A particle on a graph of six sites and eight bonds with one lead

A particle hops with amplitude −1 along the bonds 1–2, 2–3, 2–4, 2–5, 2–6, 3–6, 4–6, 5–6, and along semi-infinite chains: one at site 5. The graph's sites have energies ε, and the chains' sites 0. Is the bottom of the spectrum, E₀, a bound state below the band edge −2?
  (a) ε = (2, 0, 1, 1, 0, 2)
  (b) ε = (0, 0, 0, 0, 0, 0)
  (c) ε = (0, −1, 0, −1, 0, 1)
  (d) ε = (1, 2, 0, 2, 0, 2)

Bounds are rounded outwards (lower ones down, upper ones up). Percentages come from the rounded numbers as printed.

(a) No hopping is positive, so for any positive ψ, H minus the ratios Hψ/ψ is a sum of squares. The least ratio is therefore a lower bound, even if ψ is not normalizable. Let ψ change by a factor x with each step out along a chain, where the ratio is then −x − 1/x. With x = 1/2 and ψ = (5, 20, 9, 9, 16, 12), Hψ on the graph is
  10 − 20 = −10, −5 − 9 − 9 − 16 − 12 = −51, 9 − 20 − 12 = −23, 9 − 20 − 12 = −23, −20 − 12 − 8 = −40, 24 − 20 − 9 − 9 − 16 = −30
The least ratio is −23/9 there and −5/2 outside, so E₀ ≥ −23/9 ≥ −2.5556.

For an upper bound, take x = 1/2 and ψ = (2, 9, 4, 4, 7, 5). A chain at site i has the amplitudes ψᵢx, ψᵢx², …, which add ψᵢ²x²/(1 − x²) to the squared norm and −2ψᵢ²x/(1 − x²) to the energy. Over the chains Σψᵢ² = 49, so ⟨H⟩ = [−2(18 + 36 + 36 + 63 + 45 + 20 + 20 + 35) + 8 + 16 + 16 + 50 − 49·(4/3)]/[191 + 49·(1/3)] = −782/311 ≤ −2.5144. As that is below −2, the particle binds.

Hence −2.5556 ≤ E₀ ≤ −2.5144, a gap of 8.0% of the trial state's binding energy (2.5144 − 2 = 0.5144). Numerically (uncertified) E₀ ≈ −2.5169, so the lower bound has 94% of the slack.

(b) With x = 2/5 and ψ = (9, 28, 17, 17, 20, 26), Hψ is
  −28, −9 − 17 − 17 − 20 − 26 = −89, −28 − 26 = −54, −28 − 26 = −54, −28 − 26 − 8 = −62, −28 − 17 − 17 − 20 = −82
The least ratio is −89/28 there and −29/10 outside, so E₀ ≥ −89/28 ≥ −3.1786.

For an upper bound, take x = 1/3 and ψ = (3, 9, 5, 5, 6, 8). Over the chains Σψᵢ² = 36, so ⟨H⟩ = [−2(27 + 45 + 45 + 54 + 72 + 40 + 40 + 48) − 36·(3/4)]/[240 + 36·(1/8)] = −1538/489 ≤ −3.1451. As that is below −2, the particle binds.

Hence −3.1786 ≤ E₀ ≤ −3.1451, a gap of 2.9% of the trial state's binding energy (3.1451 − 2 = 1.1451). Numerically E₀ ≈ −3.1507, so the lower bound has 83% of the slack.

(c) With x = 1/3 and ψ = (7, 24, 11, 16, 12, 14), Hψ is
  −24, −24 − 7 − 11 − 16 − 12 − 14 = −84, −24 − 14 = −38, −16 − 24 − 14 = −54, −24 − 14 − 4 = −42, 14 − 24 − 11 − 16 − 12 = −49
The least ratio is −7/2 there and −10/3 outside, so E₀ ≥ −7/2 = −3.5.

For an upper bound, take x = 1/3 and ψ = (2, 8, 4, 5, 4, 5). Over the chains Σψᵢ² = 16, so ⟨H⟩ = [−2(16 + 32 + 40 + 32 + 40 + 20 + 25 + 20) − 64 − 25 + 25 − 16·(3/4)]/[150 + 16·(1/8)] = −263/76 ≤ −3.4605. As that is below −2, the particle binds.

Hence −3.5 ≤ E₀ ≤ −3.4605, a gap of 2.7% of the trial state's binding energy (3.4605 − 2 = 1.4605). Numerically E₀ ≈ −3.4684, so the lower bound has 80% of the slack.

(d) With x = 5/7 and ψ = (6, 18, 17, 9, 25, 17), Hψ is
  6 − 18 = −12, 36 − 6 − 17 − 9 − 25 − 17 = −38, −18 − 17 = −35, 18 − 18 − 17 = −17, −18 − 17 − 125/7 = −370/7, 34 − 18 − 17 − 9 − 25 = −35
The least ratio is −74/35 there and −74/35 outside, so E₀ ≥ −74/35 ≥ −2.1143.

For an upper bound, take x = 3/4 and ψ = (2, 6, 6, 3, 9, 6). Over the chains Σψᵢ² = 81, so ⟨H⟩ = [−2(12 + 36 + 18 + 54 + 36 + 36 + 18 + 54) + 4 + 72 + 18 + 72 − 81·(24/7)]/[202 + 81·(9/7)] = −4478/2143 ≤ −2.0895. As that is below −2, the particle binds.

Hence −2.1143 ≤ E₀ ≤ −2.0895, a gap of 28% of the trial state's binding energy (2.0895 − 2 = 0.0895). Numerically E₀ ≈ −2.0916, so the lower bound has 92% of the slack.